Stability against breakup of a biexciton with hole masses 3 and 1 and electron masses 10 and 1 in a plane

Four point charges move in a continuous plane, with H = Σ pᵢ²/2mᵢ + Σᵢ<ⱼ qᵢqⱼ/rᵢⱼ and ħ = 1. Particles 1 to 4 have charges −1, +1, +1, −1 and masses 10, 3, 1, 1. E is the bottom of the spectrum, at zero total momentum. Labels such as 12 name groups of particles. Is there a bound state, and by how much?

All bounds are rounded outwards (lower ones down, upper ones up), with T and the required −V rounded up. Percentages come from the printed numbers and, except the first trial function's, are rounded down.

By the HVZ theorem the continuum starts at the lowest breakup into two fragments. A trial energy proves binding only against lower bounds on those. A fragment with no attraction counts as 0, and a pair with attraction −g/r and ν = 1/mᵢ + 1/mⱼ has −2g²/ν. Triples are bounded below by a verified local energy (Barta) or by their pairs. Upper bounds come from Gaussians or from their own breakups. Rounded outwards:
12: g = 1, ν = 13/30, energy [−4.6154, −4.6153]
13: g = 1, ν = 1.1, energy [−1.8182, −1.8181]
24: g = 1, ν = 4/3, energy −1.5
34: g = 1, ν = 2, energy −1
123: [−4.6232, −4.6153], not shown to be below its pair 12
124: [−4.6244, −4.6153], not shown to be below its pair 12
134: [−1.8330, −1.8255], at least 0.40% below its pair 13
234: [−1.5285, −1.5201], at least 1.3% below its pair 24

The breakups are:
fragments | their charges | energy
12 + 34 | 0, 0 | [−5.6154, −5.6153]
124 + 3 | −1, +1 | [−4.6244, −4.6153]
123 + 4 | +1, −1 | [−4.6232, −4.6153]
13 + 24 | 0, 0 | [−3.3182, −3.3181]
134 + 2 | −1, +1 | [−1.8330, −1.8255]
234 + 1 | +1, −1 | [−1.5285, −1.5201]
14 + 23 | −2, +2 | 0
The lowest is 12 + 34.

A first trial function is exp(−Σ aᵢⱼrᵢⱼ²), with a₁₂ = 8.4, a₁₃ = 0.0087, a₂₄ = 0.0060, a₃₄ = 0.39 and the rest zero. Its kinetic energy is Σaν ≈ (8.4 × 13/30 + 0.0087 × 1.1 + 0.0060 × 4/3 + 0.39 × 2) ≈ 4.44. Each ⟨1/r⟩ is √(2π/Ω), where Ω is the pair's resistance in a network of conductances aᵢⱼ: Ω₁₂ = 0.1190, Ω₁₃ = 68.47, Ω₁₄ = 68.94, Ω₂₃ = 68.49, Ω₂₄ = 68.96, Ω₃₄ = 2.541. The potential energy is −7.266 − 0.3029 + 0.3019 + 0.3029 − 0.3019 − 1.572 ≈ −8.84. The total, about −4.40, is 22% short of −5.6154.

Sums of such Gaussians, with every aᵢⱼ locally optimized as a random search adds terms, under a growing cap on their widths, give in ball arithmetic the upper bounds U. Margins are relative, and rounded down.
Gaussians | U | margin below −5.6154 | seconds
1 | −4.40 | −21.7% | 0.06
3 | −5.31 | −5.44% | 0.2
8 | −5.58 | −0.631% | 0.6
20 | −5.6122 | −0.0570% | 1.4
60 | −5.6220 | 0.117% | 2.8
200 | −5.6250 | 0.170% | 10

U first passes −5.6154 with 60 Gaussians. The system is bound, by at least 0.00960. A separate splitting of H into triples gives E ≥ −5.981, so the binding energy is at most 0.366.

In the last trial state (⟨1/r⟩ is rounded so as to raise the energy, and ⟨r⟩ is uncertified):
pairs | qᵢqⱼ | ⟨1/r⟩ | ⟨r⟩ | ⟨r⟩ of the pair alone
12 | −1 | 9.1441 | 0.220 | 0.217
13 | −1 | 0.70110 | 3.49 | 0.550
14 | +1 | 0.62304 | 3.50 | –
23 | +1 | 0.63714 | 3.50 | –
24 | −1 | 0.66794 | 3.50 | 0.667
34 | −1 | 1.9969 | 0.998 | 1.00
Its potential energy is thus V ≤ −11.249, and its kinetic energy is found to be T ≤ 10.549/m₁ + 10.502/m₂ + 0.54029/m₃ + 0.52943/m₄. For other masses the same state, best dilated, gives E ≤ −V²/(4T). That proves binding if it's below each breakup whose fragments don't have opposite charges, since a 1/r tail binds any that do. For example:
change | T | E ≤ | those breakups ≥ | verdict
m₁ × 0.8 | 5.8891 | −5.371 | −5.364 (12 + 34) | bound
m₁ × 1.25 | 5.4144 | −5.842 | −5.839 (12 + 34) | bound
m₂ × 0.8 | 6.5005 | −4.866 | −4.871 (12 + 34) | undecided
m₂ × 1.25 | 4.9252 | −6.423 | −6.455 (12 + 34) | undecided
m₃ × 0.8 | 5.7604 | −5.491 | −5.505 (12 + 34) | undecided
m₃ × 1.25 | 5.5173 | −5.733 | −5.727 (12 + 34) | bound
m₄ × 0.8 | 5.7577 | −5.494 | −5.505 (12 + 34) | undecided
m₄ × 1.25 | 5.5195 | −5.731 | −5.727 (12 + 34) | bound
At the original masses it's enough that −V ≥ 11.241 > √(4 × 5.6253 × 5.6154). The repulsions add up to at most 1.261 and can only raise thresholds, so they could all be 0.63% stronger.